Moment hierarchy for the spin-5/2 Heisenberg model on a four-coordinated cubic net, J = (1, 0.5)

Spins 5/2 sit on an infinite four-coordinated cubic net. Its 3D cell has twelve sites (A1 to A12), and A8(0,−1,0) is A8 shifted by (0,−1,0) cells. Each cell's 24 bonds form two symmetry classes:
class 1, J₁ = 1: A1–A2, A1–A8, A2–A8(0,−1,0), A3–A9, A3–A12, A4–A6(−1,−1,−1), A4–A7, A5–A10(1,0,0), A5–A11, A6–A7, A9–A12(0,0,1), A10–A11 (making chains)
class 2, J₂ = 0.5: A1–A6, A1–A9, A2–A3, A2–A5, A3–A4, A4–A5(−1,0,−1), A6–A10(1,1,0), A7–A8, A7–A12, A8–A11(0,1,0), A9–A10, A11–A12(0,0,1) (making chains)
H = Σ J Sᵢ·Sⱼ counts each bond once, with ħ = 1. Bound the ground-state energy per site, e.

Bounds and proved ranges are rounded outwards (lower ends down, upper ends up), and a tiny safety margin can shift even round values. Gaps and percentages come from the printed numbers.

Let c₁, c₂ be the means of ⟨S·S⟩ over each class. Then e = c₁ + 0.5 c₂. Squares give a first bound. Their four-spin terms cancel by S×S = iS, and an unbonded pair is given its extreme S·S.
Let S be A1's spin, and L₁ the sum over A2, A8 and L₂ the sum over A6, A9. For U = −8.3 S − 2.5 L₁ − 1.2 L₂ + iS×(L₁ + 0.5 L₂) and V = 20.6 + S·(L₁ + 0.5 L₂),
  0 ≤ U†·U + V² = 1027.1475 + 93.3 S·L₁ + 47.37 S·L₂ + 15L₁² + 14.75 L₁·L₂ + 3.6275 L₂².
On average S·L₁ = 2c₁, S·L₂ = 2c₂, L₁² ≤ 30, L₁·L₂ ≤ 25 and L₂² ≤ 30, so 186.6 c₁ + 94.74 c₂ ≥ −1954.7225.
Multiplying by 0.005278 gives e ≥ −10.31703 + R, with the remainder R = 0.01513 c₁ − 0.00004 c₂ (rounded away from zero). Since c₁ ≥ −35/4 and c₂ ≤ 25/4, R ≥ −0.13264. So e ≥ −10.4497.

Any state bounds e from above. These repeat a unit along the given cell vectors, perhaps with commuting or disjoint gates on top, so that interval arithmetic can evaluate them on the infinite lattice.
optimized unit | repeated by | e ≤
24 unentangled spins | (1,1,0) (1,0,1) (0,1,1) | −9.375 + 10⁻⁶
24 spins with 48 commuting gates exp(−iθSᶻSᶻ), one a bond, in local axes | (1,1,0) (1,0,1) (0,1,1) | −9.9126
four 6-site clusters | (1,1,0) (1,0,1) (0,1,1) | −9.7701
four 6-site clusters joined by six 2-site gates | (1,1,0) (1,0,1) (0,1,1) | −9.8657

The matrix ⟨P†Q⟩ over any list of operators is positive semidefinite in every state. A ground state averaged over symmetries keeps its energy, so entries can be equated under translations and 24 point operations, and many vanish or coincide by spin symmetries and time reversal. Optimizing over the remaining entries, or moments, is a semidefinite program, whose dual certificate is verified in interval arithmetic. The list is centred on A1, with 1 included, and reach is the sum of an operator's sites' distances from the centre, in bonds. For example, with A1, A2, A6 as sites 0 to 2, the matrix's real part, summed over components, includes
P \ Q | S₀ | S₁ | S₂ | iS₀×S₁ | iS₀×S₂
S₀ | 35/4 | c₁ | c₂ | −c₁ | −c₂
S₁ | c₁ | 35/4 | ⟨S₁·S₂⟩ | c₁ | 0
S₂ | c₂ | ⟨S₁·S₂⟩ | 35/4 | 0 | c₂
iS₀×S₁ | −c₁ | c₁ | 0 | 1225/16 − c₁ − ⟨(S₀·S₁)²⟩ | (35/4)⟨S₁·S₂⟩ − Re⟨(S₀·S₁)(S₀·S₂)⟩
iS₀×S₂ | −c₂ | 0 | c₂ | (35/4)⟨S₁·S₂⟩ − Re⟨(S₀·S₁)(S₀·S₂)⟩ | 1225/16 − c₂ − ⟨(S₀·S₂)²⟩

rung | operators added (how many) | moments | e ≥ | relative gap to −9.9126 | uncertified c₁, c₂ | seconds
1 | Sᵢ to reach 1 (5) | 6 | −13.1251 | 32% | −8.75, −8.75 | <0.1
2 | Sᵢ to reach 3 (35) | 83 | −13.1251 | 32% | −8.75, −8.75 | <0.1
3 | Sᵢ·Sⱼ on bonds to reach 5 (44) | 242 | −13.1251 | 32% | −8.75, −8.75 | <0.1
4 | Sᵢ×Sⱼ on bonds to reach 5 (44) | 545 | −10.1313 | 2.2% | −6.94, −6.38 | 0.3
5 | rank-2 SᵢSⱼ on bonds to reach 5 (44) | 545 | −10.1313 | 2.2% | −6.94, −6.38 | 0.4
6 | products of spins two steps apart to reach 2 (48) | 1101 | −10.0863 | 1.8% | −6.92, −6.33 | 1
7 | three-spin products to reach 2 (24) | 1202 | −10.0780 | 1.7% | −6.91, −6.33 | 2
8 | Sᵢ to reach 4 (75); Sᵢ·Sⱼ on bonds to reach 7 (96); Sᵢ×Sⱼ on bonds to reach 7 (96); rank-2 SᵢSⱼ on bonds to reach 7 (96); three-spin products to reach 4 (80) | 4059 | −10.0521 | 1.4% | −6.89, −6.32 | 26
Rank 2 is the symmetric traceless part of the tensor product, and pairs two steps apart get all three products. Three-spin products live on connected triples, as Sᵢ(Sⱼ·Sₖ) and Sᵢ·(Sⱼ×Sₖ). The levels of a two-arm star require 2c₁ ≥ −15, but rungs 1, 2 and 3 have −17.50, −17.50 and −17.50. Rung 4 has −13.88.

Starting from rung 7's −10.0780, each group of operators is either dropped or extended by one shell, and the extensions' gains were used to choose rung 8:
operators | e ≥ if dropped | next reach (how many) | moments | e ≥ if extended
Sᵢ | −10.1840 | 4 (75) | 1672 | −10.0670
Sᵢ·Sⱼ on bonds | −10.0945 | 7 (96) | 1709 | −10.0779
Sᵢ×Sⱼ on bonds | −10.1687 | 7 (96) | 2216 | −10.0661
rank-2 SᵢSⱼ on bonds | −10.0780 | 7 (96) | 2723 | −10.0780
products of spins two steps apart | −10.0946 | 4 (195) | 2984 | −10.0718
three-spin products | −10.0863 | 3 (72) | 1697 | −10.0712
Dropping Sᵢ costs most, 0.106 or 64% of that rung's gap. Of the extensions that were run, that of Sᵢ×Sⱼ on bonds gains most, 0.0119 or 7.2% of that rung's gap.

Rung 8 raises the −10.4497 worked out above to −10.0521, with a separate certificate that isn't printed. So −10.0521 ≤ e ≤ −9.9126, which is 0.5376 to 0.6771 below the unentangled state's −9.375. Quantum Monte Carlo on 768 sites at temperature 1/20 gives an uncertified −10.0242 ± 0.0023, 20% of the way from the lower bound to the upper. Minimizing and maximizing a mean under rung 7 and e ≤ −9.9126 bounds it too.
symmetry-averaged mean | rung 8, uncertified | best trial state | proved range
c₁ | −6.894 | −6.761 | −7.137 to −6.508
c₂ | −6.317 | −6.303 | −6.807 to −5.552
S·S on A1–A3 (2 steps) | 5.949 | not run | 5.303 to 6.228
S·S on A1–A5 (2 steps) | 5.805 | not run | 5.050 to 6.182
S·S on A1–A4 (3 steps) | −5.812 | not run | −6.392 to −4.965
S·S on A1–A7(0,0,1) (3 steps) | −5.663 | not run | −6.563 to −3.984
S·S on A1–A4(0,0,1) (4 steps) | 5.655 | not run | not run

At other values of J₂, rung 7 and a state with commuting gates, its repeating unit and angles chosen afresh for each row, give these bounds, beside the rung's uncertified means:
J₂ | e ≥ | e ≤ | relative gap | c₁ | c₂ | S·S on A1–A3
−0.1 | −7.4773 | −7.1007 | 5.3% | −7.25 | 2.27 | −2.28
0.1 | −7.7015 | −7.4763 | 3.0% | −7.18 | −5.18 | 5.08
0.3 | −8.8396 | −8.6702 | 2.0% | −7.03 | −6.02 | 5.77
0.7 | −11.3633 | −11.1875 | 1.6% | −6.81 | −6.51 | 6.03
0.9 | −12.6774 | −12.4851 | 1.5% | −6.71 | −6.63 | 6.05
1.3 | −15.3601 | −15.1249 | 1.6% | −6.55 | −6.77 | 6.04